Bounds at every coupling for a Coulomb-plus-cubic potential in five dimensions

A particle in five dimensions has H = −∇² + V with V = −4/r + gr³ (ħ²/2m = 1). E₀ is its lowest energy. Enclose E₀ for every g > 0 between two values of a single function.

Bounds are rounded outwards (lower ones down, upper ones up). Percentage gaps come from the rounded numbers as printed.

The ground state has no node, so work among radial states. Here ∇²ψ = ψ″ + 4ψ′/r, with weight r⁴.

With s = 1/⟨1/r⟩, the square ‖ψ′ + aψ‖² ≥ 0 at the best a puts the kinetic energy at or above 4/s², and ⟨r³⟩ ≥ s³. So E₀ ≥ ε(g), the minimum of Φ(s) = gs³ − 4/s + 4/s². Setting Φ′ = 0 gives
  g = 8/(3s⁵) − 4/(3s⁴) and ε = 20/(3s²) − 16/(3s)
which is the global minimum, as Φ(t) − ε = (t − s)²[4/s² + g(t³ + 2st² + 3s²t)]/t².

The state ψ = e^(−ar) with a = 2/s saturates the first inequality, but has ⟨r³⟩ = 105/(4a³) = 105s³/32. So ε(g) ≤ E₀ ≤ ε(105g/32), and as g → ∞ the ratio of the bounds tends to (105/32)^(2/5) ≈ 1.61. At g = 1/10, 1 and 10, Φ is least near s = 1.475, 1.049 and 0.7039, and at 105/32 times those couplings near 1.250, 0.8577 and 0.5663.

At three couplings, the last bounds on E₀ and their gap as a share of the kinetic energy are
g | lower | upper | numerical (uncertified) | kinetic energy (uncertified) | gap
1/10 | −0.56 | 0.0009 | −0.13 | 2.32 | 24%
1 | 0.97 | 2.85 | 2.29 | 4.76 | 39%
10 | 5.8 | 11.4 | 9.6 | 10.8 | 52%